Raising a lower bound with T1 and T2 operators, a few at a time: 5 electrons in 4 orbitals of Cr(O)H₂⁻

Cr(O)H₂⁻, trigonal planar at the metal. It lies in the yz plane. We keep 5 electrons in 4 localized ROHF/def2-SVP orbitals of the doublet, and freeze the other 30. Filled in the mean field: 1 = d(Cr), 2 = px(O). Half filled: 3 = dxy(Cr). Empty: 4 = dxz(Cr).

Let a_p and b_p remove an up and a down electron from orbital p, and E_pq = a_p†a_q + b_p†b_q. Then H = Σ h_pq E_pq + ½ Σ (pq|rs) (E_pq E_rs − δ_qr E_ps) is defined by these rounded integrals, with h_pq = h_qp and (pq|rs) = (qp|rs) = (rs|pq). Any others are set to zero. That can drop small repulsion integrals, apart from their mean field, which we add to h. With that and the rounding, this H is only a model of the active space. Energies are in millihartree.
h11 = −2363, h22 = −1860, h33 = −2408, h44 = −2274, h24 = −207
(11|11) = 746, (11|22) = 332, (11|33) = 734, (11|44) = 671, (22|22) = 647, (22|33) = 332, (22|44) = 392, (33|33) = 803, (33|44) = 682, (44|44) = 689
(12|12) = 3, (13|13) = 20, (14|14) = 21, (23|23) = 3, (24|24) = 75, (34|34) = 27
(11|24) = 107, (22|24) = −106, (33|24) = 109, (44|24) = 86
(12|14) = 6, (23|34) = 8

E₀ is the lowest energy of this finite-basis H for 5 electrons with total spin 1/2. ⟨H⟩ is linear in the moments γ_pq = ⟨E_pq⟩ and Γ(pq|rs) = ⟨E_pq E_rs⟩ − δ_qr γ_ps, the spin-free one- and two-electron reduced density matrices (RDMs). As H is real, we can take the state to be real, with γ_pq = γ_qp and Γ(pq|rs) = Γ(rs|pq) = Γ(qp|sr). Minimizing ⟨H⟩ over all values of the moments that meet a chosen set of necessary conditions is a semidefinite program, and gives a lower bound (the variational 2-RDM method, or bootstrap).

Our operators are the excitations E_pq, the triplet excitations M_pq = √6 b_p†a_q, the singlet pairs S_pq = b_q a_p + b_p a_q, the triplet pairs T_pq = √6 a_q a_p, the hole pairs S† and T†, and c_p = √2 a_p and c†. The square roots only clear fractions. Averaging a state over all directions of its spin leaves γ and Γ unchanged, so we always do so, for trial states too. Then γ and Γ determine the averages of our operators' products, through ⟨a_p†a_q⟩ = γ_pq/2, ⟨a_p†b_r†b_s a_q⟩ = [2Γ(pq|rs) + Γ(ps|rq)]/6 and ⟨a_p†a_r†a_s a_q⟩ = [Γ(pq|rs) − Γ(ps|rq)]/6, and the same with a and b exchanged.

The N-representability conditions that we impose are:
- Sum rules, two for the number of electrons and one for the total spin: Σ γ_pp = 5, Σ_r Γ(pq|rr) = 4γ_pq and Σ Γ(pq|qp) = −4.
- The square O†O has ⟨O†O⟩ ≥ 0 for every real combination O of the operators in a chosen basis, so that their moment matrix ⟨A†B⟩ is positive semidefinite. It has a block for each type of operator, and the constant 1 counts as type E. Complete blocks give the P (S, T), Q (S†, T†) and G (E, M) conditions.

For a cubic operator O, the three-body terms cancel in the anticommutator {O†, O} = O†O + OO†, which we take as its square. So ⟨{O†, O}⟩ ≥ 0 is one more condition on the same moments (Erdahl). Cubic operators in the basis get blocks of their own, with entries ⟨{A†, B}⟩. The blocks Ec and Ma hold the products E_pq c_r (spin 1/2) and M_pq a_r (spin 3/2), and if complete they give the T2 condition. Sc and Ta hold S_pq c_r (spin 1/2) and T_pq a_r (spin 3/2), and give T1. Not all are independent, as S_pq c_r + S_qr c_p + S_rp c_q = 0.

This H is small enough to diagonalize, so we do that first. To make a trial state, we take the main kets of the exact lowest state, and optimize and round their amplitudes. This trial state, which we don't normalize, gives an upper bound. In its kets, pq creates the singlet pair a_p†b_q† + a_q†b_p†, pp creates a_p†b_p†, and a lone p creates a_p†.
ψ = 200|11 22 3⟩ − 35|22 44 3⟩ − 14|11 44 3⟩ − 6|11 23 4⟩ + 3|11 24 3⟩
Its energy is U ≈ −6039.447, and its correlation energy, counted from its first ket, is 9.4. The orbitals hold 1.94, 1.99, 1.00 and 0.07 electrons. By the gap we mean U minus the lower bound, and by a gain or loss a rise or fall of the lower bound. We also use E₀ to judge our progress and decide when to stop.

We start with every linear and quadratic operator in the basis. The bound is then −6040.395.

At each step we look for single operators or small groups that would rule out the current minimizer, and shortlist them, mainly by cheap estimates that use ψ. We try each candidate by solving again, and keep the one that raises the bound most per operator. Those that we show or work through are picked afterwards: the winner, and a sample that favours large gains and violations. Choices are made before rounding, and ties or very near ties are broken arbitrarily. Gains, losses and computed bounds follow from the rounded gaps, so a very small gain or loss shows as zero. Moments, matrix entries, weights and other diagnostics are each rounded from unrounded values, so they can disagree in the last digits, or show as zero when small. Numbers are computed in floating point unless they are called proved. Proved bounds are rounded outwards, and the windows between them come from the printed numbers, as do percentages. By the minimizer we mean the optimal moments, taken near their analytic centre if they aren't unique.

The dual solution is a certificate: it writes ⟨H⟩ as the bound plus nonnegative terms, such as weighted squares. A term's slack is its value in ψ, so the slacks add up to the gap and show where the bound, or ψ, falls short. In a tight certificate, an operator's square can therefore have a large weight only if the operator nearly annihilates ψ. A certificate's split into squares isn't unique, so squares that we quote in different places can come from different splits.

Step 1. The gap is 0.948. We try 22 candidates, and show 10.
Terms with most slack, taking at most one from each block: the square of M24 − 0.3 M22 + 0.13 M44 − 0.09 M42 + … with weight 59 has 0.34; the square of T24† with weight 61 has 0.16; the square of E34 + 0.07 E32 + 0.04 E23 + … with weight 4.1 has 0.15.
(a) The minimizer has Γ(34|43) = −0.08 (−0.04 in ψ; coefficient 27 in ⟨H⟩, counting every term with this moment). For A = E34c2 and B = E32c2,
⟨{A†, A}⟩ = 2γ33 − Γ(22|33) + Γ(22|44) + 2Γ(34|43) = −0.006
⟨{A†, B}⟩ = Γ(22|24) + Γ(23|34) = −0.064, ⟨{B†, B}⟩ = γ33 + Γ(22|22) − Γ(22|33) = 0.98
So O = A + 0.1B has ⟨{O†, O}⟩ = −0.0090, against 0.066 in ψ.
Adding E32c2 and E34c2 gains 0.020, and separately they gain 0.000 and 0.010.
(b) The minimizer has Γ(11|22) = 3.82 (3.86 in ψ) and γ44 = 0.080 (0.071 in ψ). For A = T12a4,
⟨{A†, A}⟩ = 6 − 3γ11 − 3γ22 − 3γ44 + Γ(11|22) + Γ(11|44) − Γ(12|21) − Γ(14|41) + Γ(22|44) − Γ(24|42) = −0.008
So O = A has ⟨{O†, O}⟩ = −0.0080, against 0.0026 in ψ.
Adding T12a4 gains 0.054.
(c) The minimizer has Γ(23|32) = −0.977 (−0.990 in ψ; coefficient 3 in ⟨H⟩) and Γ(22|33) = 2.007 (1.988 in ψ). For A = M22a3,
⟨{A†, A}⟩ = 3γ22 − 3Γ(22|22) − Γ(22|33) − 2Γ(23|32) = −0.034
So O = A has ⟨{O†, O}⟩ = −0.034, against 0.0013 in ψ.
Adding M22a3 gains 0.249.
Gains from other candidates: E43c4 and E44c3 → 0.162; M12a4 and M41a2 → 0.052; S11c2, S33c2 and S44c2 → 0.199; S11c2 and S44c2 → 0.061; S12c3 and S13c4 → 0.001; S14c2 and S22c1 → 0.003; S34c1 → 0.123.
We keep M22a3, which takes two electrons from px(O) and dxy(Cr) and puts one into px(O).

In tables, O combines the new operators, and perhaps some already in the basis, so that its square has a negative average at the minimizer.

Step 2. The gap is 0.699. We try 22 candidates, and show 7.
Slack in each block or other part of the certificate, leaving out any that rounds to zero: E 0.16, M 0.22, S 0.06, S† 0.09, T† 0.15, Ma 0.02.
Terms with most slack: the square of M24 + 0.18 M44 − 0.14 M22 − 0.1 M11 + … with weight 51 has 0.19; the square of E34 + 0.79 E23 + 0.11 E43 + 0.06 E32 with weight 3.9 has 0.16; the square of T24† with weight 57 has 0.15.
The minimizer has γ11 = 1.926 (1.941 in ψ) and Γ(13|31) = −0.950 (−0.971 in ψ; coefficient 20 in ⟨H⟩). For A = M11a3,
⟨{A†, A}⟩ = 3γ11 − 3Γ(11|11) − Γ(11|33) − 2Γ(13|31) = −0.019
So O = A has ⟨{O†, O}⟩ = −0.019, against 0 in ψ.
Adding M11a3 gains 0.101.
Other candidates:
add | O | ⟨{O†, O}⟩ | in ψ | gain
E32c2, E34c2 | E34c2 + 0.06 E32c2 | −0.0082 | 0.061 | 0.016
E34c1 | E34c1 | −0.032 | 0.010 | 0.049
E43c4, E44c3 | E43c4 + 0.4 E44c3 | −0.058 | 0.0047 | 0.133
M32a3, M33a4, M42a4 | M42a4 − 0.06 M33a4 − 0.03 M32a3 | −0.012 | 0.0071 | 0.064
S14c3, S23c1, S34c1 | S34c1 − 0.5 S14c3 + 0.1 S23c1 | −0.10 | 0.028 | 0.204
S34c1 | S34c1 | −0.054 | 0.010 | 0.115
We keep S34c1, which takes three electrons from d(Cr), dxy(Cr) and dxz(Cr).

Step 3. The gap is 0.584. We try 22 candidates, and show 10.
(a) The minimizer has γ44 = 0.0747 (0.0714 in ψ) and Γ(34|34) = −0.007 (0.000 in ψ; coefficient 27 in ⟨H⟩). For A = S44c2, B = S33c2 and C = S11c2,
⟨{A†, A}⟩ = 8 − 4γ22 − 8γ44 + 4Γ(22|44) + 4Γ(44|44) = 0.233
⟨{A†, B}⟩ = 4Γ(34|34) = −0.028, ⟨{B†, B}⟩ = 8 − 4γ22 − 8γ33 + 4Γ(22|33) + 4Γ(33|33) = 0.08
⟨{A†, C}⟩ = 4Γ(14|14) = −1.364, ⟨{B†, C}⟩ = 4Γ(13|13) = 0.00, ⟨{C†, C}⟩ = 8 − 8γ11 − 4γ22 + 4Γ(11|11) + 4Γ(11|22) = 7.66
So O = A + 0.3B + 0.2C has ⟨{O†, O}⟩ = −0.016, against 0.0053 in ψ.
Adding S11c2, S33c2 and S44c2 gains 0.192, though none of them helps alone.
(b) The minimizer has Γ(22|33) = 2.004 (1.988 in ψ). For A = M22a3 and B = M43a4,
⟨{A†, A}⟩ = 3γ22 − 3Γ(22|22) − Γ(22|33) − 2Γ(23|32) = 0
⟨{A†, B}⟩ = Γ(22|44) + 2Γ(24|42) = 0.0070, ⟨{B†, B}⟩ = 3γ44 − Γ(33|44) − 2Γ(34|43) − 3Γ(44|44) = 0.018
So O = A − 0.3B has ⟨{O†, O}⟩ = −0.0026, against 0.00001 in ψ.
Adding M43a4 gains 0.047.
(c) The minimizer has γ33 = 1.011 (1.000 in ψ) and Γ(13|31) = −0.980 (−0.971 in ψ; coefficient 20 in ⟨H⟩). For A = S13c4 and B = S12c3,
⟨{A†, A}⟩ = 4 − 2γ11 − 2γ33 − 2γ44 + 2Γ(11|33) + Γ(11|44) + 2Γ(13|31) + Γ(33|44) = −0.011
⟨{A†, B}⟩ = γ24 − Γ(11|24) − Γ(12|41) + Γ(23|34) = −0.13, ⟨{B†, B}⟩ = 4 − 2γ11 − 2γ22 − 2γ33 + 2Γ(11|22) + Γ(11|33) + 2Γ(12|21) + Γ(22|33) = 1.94
So O = A + 0.1B has ⟨{O†, O}⟩ = −0.018, against 0.017 in ψ.
Adding S12c3 and S13c4 gains 0.073, and separately they gain 0.005 and 0.039.
Gains from other candidates: E11c3 and E13c1 → 0.029; E42c3, E43c4 and E44c3 → 0.031; M22a4 and M32a3 → 0.090; M33a4 and M42a4 → 0.057; S13c2 → 0.005; S13c4 → 0.039; T12a4 → 0.053.
We keep S11c2, S33c2 and S44c2. To see why S44c2 and S11c2 go together, note that S44c2|22 44 3⟩ = S11c2|11 22 3⟩. These kets have amplitudes −35 and 200 in ψ, so they cancel in S44c2 + 0.17 S11c2. Its square averages to 0.0005 in ψ, against 0.24 for S44c2 alone. The new certificate has S11c2 in the square of S44c2 + 0.24 S33c2 + 0.18 S11c2, with weight 12, and its cross terms with S11c2 supply 17 of the coefficient 21 of Γ(14|14) in ⟨H⟩.

Step 4. The gap is 0.392. We try 23 candidates, and show 9.
Slack by part: M 0.226, S† 0.006, T† 0.120, Ma 0.011, Sc 0.029.
Terms with most slack: the square of M24 + 0.1 M44 − 0.09 M22 − 0.08 M42 + … with weight 76 has 0.19; the square of T24† with weight 46 has 0.12.
The minimizer has Γ(44|44) = 0.074 (0.068 in ψ) and Γ(23|34) = −0.12 (−0.07 in ψ; coefficient 16 in ⟨H⟩). For A = M42a4 and B = M33a4,
⟨{A†, A}⟩ = 3γ44 − Γ(22|44) − 2Γ(24|42) − 3Γ(44|44) = 0.000
⟨{A†, B}⟩ = −2Γ(23|34) − Γ(24|33) = 0.18, ⟨{B†, B}⟩ = 3γ33 − 3Γ(33|33) − Γ(33|44) − 2Γ(34|43) = 3.01
So O = A − 0.06B has ⟨{O†, O}⟩ = −0.011, against 0.0049 in ψ.
Adding M33a4 and M42a4 gains 0.070, though neither helps alone.
Other candidates:
add | O | ⟨{O†, O}⟩ | in ψ | gain
E42c3, E43c4, E44c3 | E43c4 + 0.5 E44c3 + 0.05 E42c3 | −0.015 | 0.0022 | 0.037
M11a2 | M11a2 | −0.0014 | 0 | 0.001
M11a3 | M22a3 + 0.5 M11a3 | −0.0050 | 0.0013 | 0.031
M22a4, M32a3 | M22a4 − 0.06 M32a3 | −0.0015 | 0.0048 | 0.065
M43a4 | M22a3 − 0.3 M43a4 | −0.0021 | 0.00001 | 0.017
S12c3 | S34c1 − 0.03 S12c3 | −0.0019 | 0.010 | 0.004
S23c1 | S34c1 + 0.06 S23c1 | −0.0075 | 0.012 | 0.017
T12a4 | T12a4 | −0.0013 | 0.0026 | 0.002
We keep M33a4 and M42a4. The new certificate has M33a4 in the square of M42a4 − 0.05 M33a4, with weight 8.3.

Step 5. The gap is 0.322. We try 23 candidates, and show 7.
The minimizer has Γ(34|43) = −0.048 (−0.037 in ψ; coefficient 27 in ⟨H⟩) and Γ(44|44) = 0.073 (0.068 in ψ). For A = E43c4, B = E44c3 and C = E42c3,
⟨{A†, A}⟩ = 2γ44 + Γ(33|44) + 2Γ(34|43) − Γ(44|44) = 0.067
⟨{A†, B}⟩ = −γ44 − Γ(44|44) = −0.151, ⟨{B†, B}⟩ = 2γ44 + 2Γ(44|44) = 0.302
⟨{A†, C}⟩ = Γ(23|34) − Γ(24|44) = −0.11, ⟨{B†, C}⟩ = Γ(24|33) + 2Γ(24|44) = 0.05, ⟨{C†, C}⟩ = 2γ44 + Γ(22|33) + 2Γ(24|42) − Γ(33|44) = 1.94
So O = A + 0.5B + 0.04C has ⟨{O†, O}⟩ = −0.012, against 0.0013 in ψ.
Adding E42c3, E43c4 and E44c3 gains 0.032, though none of them helps alone.
Other candidates:
add | O | ⟨{O†, O}⟩ | in ψ | gain
M11a3 | M22a3 + 0.9 M11a3 | −0.012 | 0.0013 | 0.036
S12c3 | S34c1 − 0.03 S12c3 | −0.0013 | 0.010 | 0.004
S13c2 | S34c1 − 0.03 S13c2 | −0.0014 | 0.010 | 0.004
S22c4 | S44c2 + 0.177 S11c2 + 0.03 S22c4 | −0.00027 | 0.00019 | 0.004
S23c1 | S34c1 + 0.05 S23c1 | −0.0055 | 0.011 | 0.014
S33c1 | S33c1 | −0.0056 | 0 | 0.010
We keep M11a3, which takes two electrons from d(Cr) and dxy(Cr) and puts one into d(Cr).

Step 6. The gap is 0.286. We try 22 candidates, and show 11.
(a) The minimizer has Γ(34|43) = −0.046 (−0.037 in ψ; coefficient 27 in ⟨H⟩) and γ44 = 0.078 (0.071 in ψ). For A = S34c1 and B = S23c1,
⟨{A†, A}⟩ = 4 − 2γ11 − 2γ33 − 2γ44 + Γ(11|33) + Γ(11|44) + 2Γ(33|44) + 2Γ(34|43) = 0
⟨{A†, B}⟩ = −2γ24 + Γ(11|24) + 2Γ(23|34) + 2Γ(24|33) = −0.097, ⟨{B†, B}⟩ = 4 − 2γ11 − 2γ22 − 2γ33 + Γ(11|22) + Γ(11|33) + 2Γ(22|33) + 2Γ(23|32) = 1.94
So O = A + 0.05B has ⟨{O†, O}⟩ = −0.0049, against 0.011 in ψ.
Adding S23c1 gains 0.006.
(b) The minimizer has Γ(13|31) = −0.965 (−0.971 in ψ; coefficient 20 in ⟨H⟩). For A = M11a3, B = M22a3 and C = M43a4,
⟨{A†, A}⟩ = 3γ11 − 3Γ(11|11) − Γ(11|33) − 2Γ(13|31) = 0
⟨{A†, B}⟩ = −Γ(11|22) − 2Γ(12|21) = 0, ⟨{B†, B}⟩ = 3γ22 − 3Γ(22|22) − Γ(22|33) − 2Γ(23|32) = 0
⟨{A†, C}⟩ = Γ(11|44) + 2Γ(14|41) = 0.0063, ⟨{B†, C}⟩ = Γ(22|44) + 2Γ(24|42) = 0.0066, ⟨{C†, C}⟩ = 3γ44 − Γ(33|44) − 2Γ(34|43) − 3Γ(44|44) = 0.030
So O = A + B − 0.4C has ⟨{O†, O}⟩ = −0.0055, against 0.00005 in ψ.
Adding M43a4 gains 0.031.
Gains from other candidates: E23c4, E43c4 and E44c3 → 0.015; E42c3, E43c4 and E44c3 → 0.017; M11a2 → 0.014; M23a4, M42a3 and M43a4 → 0.039; M42a3 → 0.002; S13c2 → 0.001; S22c4 → 0.004; S33c1 → 0.007; S33c4 → 0.002.
We keep M43a4, which takes two electrons from dxy(Cr) and dxz(Cr) and puts one into dxz(Cr).

Step 7. The gap is 0.255. We try 22 candidates, and show 9.
Terms with most slack: the square of M24 + 0.08 M44 − 0.07 M42 − 0.05 M33 + … with weight 78 has 0.11; the square of T24† with weight 38 has 0.10.
(a) The minimizer has Γ(12|21) = −1.920 (−1.929 in ψ; coefficient 3 in ⟨H⟩) and Γ(44|44) = 0.073 (0.068 in ψ). For A = M42a4, B = M11a2 and C = M33a4,
⟨{A†, A}⟩ = 3γ44 − Γ(22|44) − 2Γ(24|42) − 3Γ(44|44) = 0.0081
⟨{A†, B}⟩ = Γ(11|44) + 2Γ(14|41) = 0.0013, ⟨{B†, B}⟩ = 3γ11 − 3Γ(11|11) − Γ(11|22) − 2Γ(12|21) = 0.0003
⟨{A†, C}⟩ = −2Γ(23|34) − Γ(24|33) = 0.156, ⟨{B†, C}⟩ = 0, ⟨{C†, C}⟩ = 3γ33 − 3Γ(33|33) − Γ(33|44) − 2Γ(34|43) = 3.00
So O = A − 0.9B − 0.05C has ⟨{O†, O}⟩ = −0.0021, against 0.0034 in ψ.
Adding M11a2 gains 0.000.
(b) The minimizer has Γ(22|44) = 0.128 (0.121 in ψ) and Γ(23|34) = −0.106 (−0.073 in ψ; coefficient 16 in ⟨H⟩). For A = M22a4 and B = M32a3,
⟨{A†, A}⟩ = 3γ22 − 3Γ(22|22) − Γ(22|44) − 2Γ(24|42) = 0.0070
⟨{A†, B}⟩ = −2Γ(23|34) − Γ(24|33) = 0.156, ⟨{B†, B}⟩ = 3γ33 − Γ(22|33) − 2Γ(23|32) − 3Γ(33|33) = 2.97
So O = A − 0.05B has ⟨{O†, O}⟩ = −0.0012, against 0.0034 in ψ.
Adding M22a4 and M32a3 gains 0.047, and separately they gain 0.000 and 0.001.
(c) The minimizer has Γ(34|43) = −0.045 (−0.037 in ψ; coefficient 27 in ⟨H⟩) and Γ(44|44) = 0.073 (0.068 in ψ). For A = E43c4, B = E44c3 and C = E42c3,
⟨{A†, A}⟩ = 2γ44 + Γ(33|44) + 2Γ(34|43) − Γ(44|44) = 0.070
⟨{A†, B}⟩ = −γ44 − Γ(44|44) = −0.150, ⟨{B†, B}⟩ = 2γ44 + 2Γ(44|44) = 0.300
⟨{A†, C}⟩ = Γ(23|34) − Γ(24|44) = −0.10, ⟨{B†, C}⟩ = Γ(24|33) + 2Γ(24|44) = 0.05, ⟨{C†, C}⟩ = 2γ44 + Γ(22|33) + 2Γ(24|42) − Γ(33|44) = 1.95
So O = A + 0.5B + 0.04C has ⟨{O†, O}⟩ = −0.0079, against 0.0013 in ψ.
Adding E42c3, E43c4 and E44c3 gains 0.008, though none of them helps alone.
Gains from other candidates: M23a4 → 0.003; M23a4 and M42a3 → 0.008; M42a3 → 0.003; S13c2 → 0.001; S22c4 → 0.004; S23c1 → 0.003.
We keep M22a4 and M32a3. Note that M22a4|11 23 4⟩ = −M32a3|11 22 3⟩. These kets have amplitudes −6 and 200 in ψ, so they cancel in M22a4 − 0.03 M32a3. Its square averages to 0.0023 in ψ, against 0.0052 for M22a4 alone. The new certificate has M32a3 in the square of M22a4 + 0.2 M42a4 − 0.05 M32a3 + …, with weight 37, and its cross terms with M32a3 supply 7.4 of the coefficient 16 of Γ(23|34) in ⟨H⟩.

Step 8. The gap is 0.208. We try 13 candidates, and show 5.
Slack by part: M 0.036, S† 0.005, Ma 0.158, Sc 0.009.
Gains from some candidates: E42c3, E43c4 and E44c3 → 0.006; M23a4 and M42a3 → 0.003; M42a3 → 0.001; S22c4 → 0.003; S23c1 → 0.002.
A larger group can help where its members can't. So when progress is slow, we may also add many of a block's operators at once, and repeatedly drop those that the certificate needs least. Of the groups along the way that are small enough for one step (never over 14) and keep over 15% of the gain that the pruning starts with, we take the one that gains most per operator. Blocks that are hardly violated or lack fewer than four operators are left out. A dash means that the operators added gain too little to be worth pruning, or that pruning left no such group.
block | lowest eigenvalue if complete | missing operators | gain from all | group left by pruning | its gain | per operator
Ec | −0.0088 | 64 | 0.197 | E22c3, E23c2, E23c4, E24c3, E43c2, E43c4, E44c3 | 0.184 | 0.026
Ma | −0.00027 | 17 | 0.003 | – | – | –
Sc | −0.0057 | 20 | 0.007 | – | – | –
We keep E22c3, E23c2, E23c4, E24c3, E43c2, E43c4 and E44c3.

With 18 operators added, the bound is −6039.471 and the gap is 0.024. We stop here, because little is left to gain in this way.

Gains from completing one block: Ec → 0.013; Ma → 0.000; Sc → 0.011; Ta → 0.000.
Completing every cubic block would leave a gap of 0.006.

A cheaper search takes the candidate with the highest score per operator at each step, without trying the others. Let −v be the lowest eigenvalue that the candidate's block would have at the minimizer, and s the average in ψ of that eigenvector's square. To offset the factors √6, we divide the violations in blocks Ma and Ta by 1.5 before comparing them. From the same start, each score picks up to 18 operators, and stops sooner if it finds no candidate that fits. These are its picks, and the gap after each:
By the violation v: S34c1 → 0.825; S13c4 → 0.651; M22a3 → 0.545; S23c1 → 0.495; S11c2 and S44c2 → 0.455; S33c2 → 0.364; S33c1 → 0.362; M33a4 and M42a4 → 0.299; M11a3 → 0.269; M11a2 → 0.263; E42c3, E43c4 and E44c3 → 0.255; E11c3 and E13c1 → 0.252; E24c3 → 0.247.
By the relative violation v/(v + s): M11a2 → 0.948; M11a4 → 0.947; M22a3 → 0.699; M11a3 → 0.598; S34c1 → 0.545; E23c3 → 0.545; E43c3 → 0.544; M43a4 → 0.494; T12a4 → 0.477; E21c1 → 0.477; E24c4 → 0.477; E44c2 → 0.476; M32a3 → 0.476; M42a3 → 0.459; M23a4 → 0.428; S11c2 and S44c2 → 0.385; S33c2 → 0.273.
By their product v²/(v + s): S34c1 → 0.825; S13c4 → 0.651; M22a3 → 0.545; S11c2, S33c2 and S44c2 → 0.391; E43c4 and E44c3 → 0.365; E11c3 and E13c1 → 0.312; S33c1 → 0.310; E24c3 and E42c3 → 0.264; M11a3 and M43a4 → 0.241; M23a4 and M42a3 → 0.185; S22c4 → 0.181.
The search above, which also added many operators at once and pruned them, left 0.024 after 18 operators.

The sum-of-squares certificate for the conditions that we chose, rounded to rational numbers and verified in exact arithmetic, proves E₀ ≥ −6039.472. These are some of its main squares:
weight | operator | slack
285 | S22† − 0.36 S24† + 0.06 S44† + … | 0.001
12 | M24 + 0.36 M44 − 0.25 M11 − 0.16 M22 + … | 0.008
54 | M22a3 − 0.32 M43a4 + 0.1 M11a3 | 0.0001
43 | E23c2 + 0.5 E22c3 − 0.16 E43c4 − 0.08 E44c3 + … | 0.005
13 | S44c2 + 0.22 S33c2 + 0.18 S11c2 | 0.005
5.5 | E43c4 + 0.5 E44c3 + … | 0.004
Note that S22†|11 44 3⟩ = S44†|11 22 3⟩. These kets have amplitudes −14 and 200 in ψ, so they cancel in S22† + 0.07 S44†. Its square averages to 0 in ψ, against 0.019 for S22† alone.
Since M24 puts an electron into the nearly full px(O), it nearly annihilates ψ, and its square averages to only 0.031 there.
Note that E23c2|11 22 3⟩ = −0.5 E22c3|11 22 3⟩. So this ket of ψ is annihilated by E23c2 + 0.5 E22c3. Its square averages to 0.012 in ψ, against 2.0 for E23c2 alone.

With the trial state, we have proved −6039.472 ≤ E₀ ≤ −6039.447, a window of 0.025, or 0.27% of ψ's correlation energy. Our earlier diagonalization gave E₀ ≈ −6039.452, so the lower bound is off by 0.020 and the upper by 0.005.